40 spin-polarized electrons in a three-dimensional parabolic dot

N = 40 spin-polarized electrons have H = Σ½(pᵢ² + rᵢ²) + ΣV(rᵢⱼ) on ℝ³, in oscillator units, with V = 4/r for each of 780 pair distances r. This is Hooke's atom with ω = 1/16 in atomic units. E is the ground-state energy.

Bounds are rounded outwards (lower ones down, upper ones up), and the constants in the Onsager bound in the safe direction. Gaps come from the printed numbers.

Filling shells gives 1 × 1.5 + 3 × 2.5 + 6 × 3.5 + 10 × 4.5 + 15 × 5.5 + 5 × 6.5 = 190 for V = 0, of which 188.5 is internal. Keeping fractions x of the internal kinetic energy and y of the trap leaves 188.5√(xy).

Tangent: convexity in r² gives 1/r ≥ 3/(2 × 5.6) − r²/(2 × 5.6³). Over 780 pairs that uses 40 × 4/5.6³ = 0.91108 of the trap, so E ≥ 1.5 + 188.5√0.08892 + 4680/5.6, at least 893.42.

Pairs: give them 0.4 of the kinetic energy and 0.95 of the trap, as 0.8p²/40 + 0.95r²/80 + 4/r each. Its levels are certified to be at least 1.1146 in odd states. So E ≥ 1.5 + 188.5√(0.6 × 0.05) + 780 × 1.1146 ≥ 903.53. Giving them everything, as Hall and Post do, yields 900.21.

Onsager: centre a countercharge 40 on the centre of mass, ρ = 0, filling a ball of radius 5.6. Its potential is at least 60(1 − ρ²/94.08)/5.6, and its self-energy is 960/5.6. Spreading each electron in a ball of radius 5.6/∛40 costs at most 0.9∛40/5.6. As field energy is positive, ΣV + 0.911079 × ½Σρᵢ² ≥ 4 × (257.1428 − 21.9855) up to rounding, so E ≥ 1.5 + 188.5√0.088921 + 940.6292, at least 998.33.

From above, average the C(21, 5) determinants of least quanta at internal frequency Ω. By relative quanta q, with 1/r in units of √(Ω/2π):
q | pairs | ⟨1/r⟩ | product
1 | 14415/64 | 4/3 | 300.313
3 | 4565/16 | 1 | 285.313
5 | 6125/32 | 5/6 | 159.505
7 | 1125/16 | 35/48 | 51.270
9 | 495/64 | 21/32 | 5.076
The sum is 801.477, so the energy is 1.5 + 94.25(Ω + 1/Ω) + 1278.972√Ω, and Ω = 0.27 gives E ≤ 1040.60.

Relative to the shift 1040.60 − 190, the gaps are 17% for the tangent, 16% for pairs and 5.0% for Onsager, so 998.33 ≤ E ≤ 1040.60.

For other N:
N | free | tangent point | tangent bound | radius | Onsager | Ω | upper
20 | 75 | 4.55 | 280.58 | 4.5 | 303.75 | 0.33 | 321.51
39 | 183.5 | 5.55 | 856.40 | 5.55 | 956.13 | 0.27 | 996.91
41 | 196.5 | 5.65 | 931.02 | 5.6 | 1041.40 | 0.26 | 1084.93
80 | 474 | 7 | 2832.42 | 6.95 | 3240.24 | 0.21 | 3335.41